Gap of a frustration-free condensate with 5 modes

N bosons with annihilators a, b, c, d, e have the Hamiltonian H/N, where H = 3B₁†B₁ + B₂†B₂ + 3B₃†B₃ and
B₁ = 2ac − b²
B₂ = ae − bd
B₃ = be − 2cd
Bound the least nonzero level Δ as N → ∞.

All bounds are rounded outwards (lower ones down, upper ones up). The percentage width comes from the printed bounds.

H is a sum of positive terms hᵢⱼ, one for each pair of particles. On monomials in the creation operators it acts by differentiation, and is an integer matrix. It conserves n(b) + 2n(c) − n(d) and n(b) + 2n(c) + n(e). Two particles: H = [[12,−12], [−6,6]] on ac,b²; H = [[1,−1], [−1,1]] on ae,bd; H = [[3,−6], [−6,12]] on be,cd; and H = 0 on any other pair. So a pair term has norm 18.

Upper bounds. A condensate φ on which every B vanishes has zero energy. Move one boson to an eigenvector of the weighted sum of ∇B∇Bᵀ/|φ|². That state is an eigenstate of H/N up to an error of order 1/√N, so each nonzero eigenvalue x is at least Δ. A search for condensates with low x gave these examples. By amplitudes a:b:c:d:e,
1:0:0:0:0 has [[0,0,0,0,0], [0,0,0,0,0], [0,0,12,0,0], [0,0,0,0,0], [0,0,0,0,1]], x³(x − 1)(x − 12) = 0, so Δ ≤ 1.
0:0:0:1:0 has [[0,0,0,0,0], [0,1,0,0,0], [0,0,12,0,0], [0,0,0,0,0], [0,0,0,0,0]], x³(x − 1)(x − 12) = 0, so Δ ≤ 1.
0:0:0:0:1 has [[1,0,0,0,0], [0,3,0,0,0], [0,0,0,0,0], [0,0,0,0,0], [0,0,0,0,0]], x³(x − 1)(x − 3) = 0, so Δ ≤ 1.
1:0:0:1:0 has [[0,0,0,0,0], [0,1,0,0,−1], [0,0,24,0,0], [0,0,0,0,0], [0,−1,0,0,1]]/2, x³(x − 1)(x − 12) = 0, so Δ ≤ 1.
0:0:0:2:3 has [[9,−6,0,0,0], [−6,31,−36,0,0], [0,−36,48,0,0], [0,0,0,0,0], [0,0,0,0,0]]/13, x³(169x² − 1144x + 867) = 0, so Δ ≤ (44 − √1069)/13 ≤ 0.8696.
8:4:1:24:12 has [[156,−336,96,−48,96], [−336,1200,−2112,24,−48], [96,−2112,7680,288,−576], [−48,24,288,28,−56], [96,−48,−576,−56,112]]/801, x³(71289x² − 816664x + 761616) = 0, so Δ ≤ 1.025.

Lower bounds. H² sums products of pair terms that coincide (≥ 0), share one particle (T) or are disjoint (R ≥ 0). If T + tR ≥ κH for n particles and some fixed t, averaging over the n-subsets of N particles gives T + tR(n − 3)/(N − 3) ≥ κH(N − 2)/(n − 2). For large N the left side is at most H², so Δ ≥ κ/(n − 2). For n = 3, κ is the least generalized eigenvalue away from the zero mode. On the classes of connected states on which H acts, leaving out repeated spectra:
a²c,ab²: H = [[24,−12], [−12,6]], T = [[288,−144], [−144,72]], κ = 12
a²e,abd: H = [[2,−1], [−2,1]], T = [[2,−1], [−2,1]], κ = 1
abe,acd,b²d: H = [[4,−6,−2], [−6,24,−12], [−1,−6,8]], T = [[7,−66,52], [−66,288,−156], [26,−78,26]], 5κ² − 44κ − 195 = 0, κ = (22 − √1459)/5
ace,b²e,bcd: H = [[13,−12,−1], [−6,12,−6], [−1,−12,13]], T = [[24,−72,48], [−36,90,−54], [48,−108,60]], 14κ² − 99κ − 72 = 0, κ = −0.6648
ae²,bde,cd²: H = [[2,−1,0], [−2,4,−12], [0,−6,24]], T = [[2,−4,12], [−8,43,−156], [12,−78,288]], κ² − 13κ + 9 = 0, κ = (13 − √133)/2
be²,cde: H = [[6,−6], [−12,12]], T = [[18,−18], [−36,36]], κ = 3
That proves nothing.
For n = 4, t = 1, κ is the least generalized eigenvalue away from the zero mode. On the worst classes of connected states on which H acts, leaving out repeated spectra:
a³e,a²bd: H = [[3,−1], [−3,1]], T + R = [[6,−2], [−6,2]], κ = 2
a²be,a²cd,ab²d: H = [[5,−6,−2], [−6,36,−12], [−2,−12,8]], T + R = [[16,−132,50], [−132,864,−300], [50,−300,100]], κ² − 23κ − 25 = 0, κ = (23 − √629)/2
a²ce,ab²e,abcd,b³d: H = [[26,−12,−1,0], [−12,13,−6,−3], [−2,−12,25,−36], [0,−1,−6,21]], T + R = [[386,−240,23,72], [−240,188,−108,120], [46,−216,517,−972], [24,40,−162,330]], 37κ³ − 1462κ² + 14753κ − 12772 = 0, κ = 0.9537
a²e²,abde,acd²,b²d²: H = [[4,−1,0,0], [−4,5,−12,−4], [0,−6,36,−12], [0,−1,−6,10]], T + R = [[12,−7,12,4], [−28,56,−288,92], [24,−144,864,−312], [4,23,−156,60]], 2κ³ − 55κ² + 161κ + 40 = 0, κ = −0.2302
abce,ac²d,b³e,b²cd: H = [[16,−12,−36,−2], [−6,48,0,−12], [−6,0,27,−6], [−1,−12,−18,20]], T + R = [[283,−564,−864,292], [−282,1728,432,−588], [−144,144,594,−180], [146,−588,−540,362]], 13κ³ − 826κ² + 13757κ − 51822 = 0, κ = 5.329
abe²,acde,b²de,bcd²: H = [[8,−6,−2,0], [−12,25,−12,−2], [−2,−6,14,−12], [0,−1,−12,26]], T + R = [[46,−96,32,36], [−192,373,−204,46], [32,−102,214,−288], [36,23,−288,458]], 23κ³ − 748κ² + 5294κ + 9955 = 0, κ = −1.533
ace²,b²e²,bcde,c²d²: H = [[14,−12,−1,0], [−6,18,−6,0], [−2,−24,16,−24], [0,0,−6,48]], T + R = [[50,−144,44,24], [−72,252,−108,144], [88,−432,319,−1176], [12,144,−294,1728]], 5κ³ − 255κ² + 2567κ − 1302 = 0, κ = 0.5354
ade²,bd²e,cd³: H = [[2,−2,0], [−2,5,−18], [0,−6,36]], T + R = [[4,−10,36], [−10,88,−468], [12,−156,864]], κ² − 26κ + 42 = 0, κ = 13 − √127
ae³,bde²,cd²e: H = [[3,−1,0], [−3,7,−12], [0,−12,24]], T + R = [[6,−8,12], [−24,104,−192], [36,−192,360]], κ² − 17κ + 24 = 0, κ = (17 − √193)/2
be³,cde²: H = [[9,−6], [−18,12]], T + R = [[54,−36], [−108,72]], κ = 6
That proves nothing.

Lower bounds on Δ as n grows. Knabe's version uses only the n-particle gap ε and the pair term's norm, and the other columns are κ/(n − 2):
n | largest matrix | gap ε of H ≥ | Knabe (ε − 18)/(n − 2) | t = 0 | t = 1 | t = 100 | seconds
3 | 3 | 2.875 | none | fails (≈ −3.2) | fails (≈ −3.2) | fails (≈ −3.2) | 0.02
4 | 4 | 3.771 | none | fails (≈ −0.88) | fails (≈ −0.77) | fails (≈ −0.52) | 0.05
5 | 6 | 4.678 | none | fails (≈ −0.10) | 0.0296 | 0.273 | 0.2
7 | 9 | 6.422 | none | 0.495 | 0.610 | 0.771 | 0.4
10 | 16 | 9.051 | none | 0.718 | 0.826 | 0.847 | 1
15 | 31 | 13.42 | none | 0.787 | 0.855 | 0.855 | 3

So 0.855 ≤ Δ ≤ 0.8696, a width of 1.7% of the upper bound. A worst state (uncertified) at n = 15, t = 100 has mean composition 5:1:1:22:71%, against 0:0:0:31:69% for the best condensate above.